The best order of 5 unequal ions in a linear harmonic trap

5 classical particles move on the x axis: 3 of kind A (charge q = 1, trap energy 0.5x²) and 2 of kind B (charge q = 3, trap energy 1.5x²). A pair at distance r adds qq′/r. Find the order in the ground state, and enclose its energy E₀.

Bounds, including the cost of other orders, are rounded outwards (lower ones down, upper ones up), and the closest rival's energy down and its slack up. Percentages come from the printed bounds.

Clusters first. Write each trap energy as kx²/2. The k total 9, so Lagrange's identity bounds the trap energy below by Σ_pairs kk′r²/18, and each pair can be minimized alone.
pair | number | energy | best r | minimum
AA | 3 | (1/18)r² + 1/r | 2.08 | 0.7211
AB | 6 | (1/6)r² + 3/r | 2.08 | 2.1634
BB | 1 | (1/2)r² + 9/r | 2.08 | 6.4901
So E₀ ≥ 21.63. The sum of a triple's three such pair energies has the minimum (certified as below) AAA 2.414 (×1), ABA 5.411 (×6), ABB 11.716 (×3). Each pair lies in 3 triples, and dividing the total by 3 gives E₀ ≥ 23.34. The 5 clusters of 4, divided by 3, give 24.80.

In a fixed order each pair energy is convex in x′ − x, so it lies above its tangent at trial positions, a constant force qq′/r². The particles then decouple. With G the net force on one from the others, minimizing kx²/2 − Gx gives E ≥ E_trial − Σ (kx − G)²/(2k) for that whole order. Take AABBA at −2.43, −1.57, −0.45, 1.02, 2.31. For each later particle, a row gives the distance, the pair energy and the force on that particle.
A₁ | 0.86, 1.16279, 1.352 | 1.98, 1.51515, 0.765 | 3.45, 0.86957, 0.252 | 4.74, 0.21097, 0.045
A₂ | 1.12, 2.67857, 2.392 | 2.59, 1.1583, 0.447 | 3.88, 0.25773, 0.066
B₃ | 1.47, 6.12245, 4.165 | 2.76, 1.08696, 0.394
B₄ | 1.29, 2.32558, 1.803
particle | G | kx | slack
A₁ | −2.414 | −2.43 | 0.00013
A₂ | −1.553 | −1.57 | 0.00014
B₃ | −1.402 | −1.35 | 0.00045
B₄ | 3.061 | 3.06 | 1.7×10⁻⁷
A₅ | 2.308 | 2.31 | 2.0×10⁻⁶
The rows' pair energies sum to 3.75848 + 4.0946 + 7.20941 + 2.32558, and the trap adds 8.71730. The minimum for AABBA is therefore in [26.1046, 26.1054].

trial for AABBA | lower | upper | gap/E₀
equal spacing 1.2 from −2.6, matched to the equilibrium | 23.0 | 26.8 | 15%
equilibrium rounded to 0.1 | 26.029 | 26.121 | 0.35%
equilibrium rounded to 0.01 | 26.10464 | 26.10537 | 0.0028%
equilibrium rounded to 0.001 | 26.105210 | 26.105229 | 7.3×10⁻⁵%
Measured from the final upper bound, the cluster bounds leave 17%, 11% and 5.0%.

The closest rival, ABABA, taken at −2.33, −1.05, 0, 1.05, 2.33, has the unbalanced forces 0.006, −0.043, 0, 0.043, −0.006, so it can't go below its energy less its slack, 26.272 − 0.001 = 26.271. Certifying all 6 orders (up to reflection) at their equilibria, in interval arithmetic, took under 0.01 s.
rank | order | spacings | E, at least
1 | AABBA | 0.86, 1.11, 1.47, 1.29 | 26.105224
2 | ABABA | 1.28, 1.05, 1.05, 1.28 | 26.271
3 | AABAB | 0.85, 1.10, 1.05, 1.09 | 26.556
4 | AAABB | 0.83, 0.73, 1.04, 1.52 | 26.594
5 | ABAAB | 1.27, 1.02, 0.68, 1.06 | 26.810
6 | BAAAB | 1.04, 0.66, 0.66, 1.04 | 27.38
The first equilibrium's energy is at most 26.105225. So 26.105224 ≤ E₀ ≤ 26.105225, and the ground state is AABBA. Any inequivalent order costs at least 0.16 more, about 0.61% of E₀.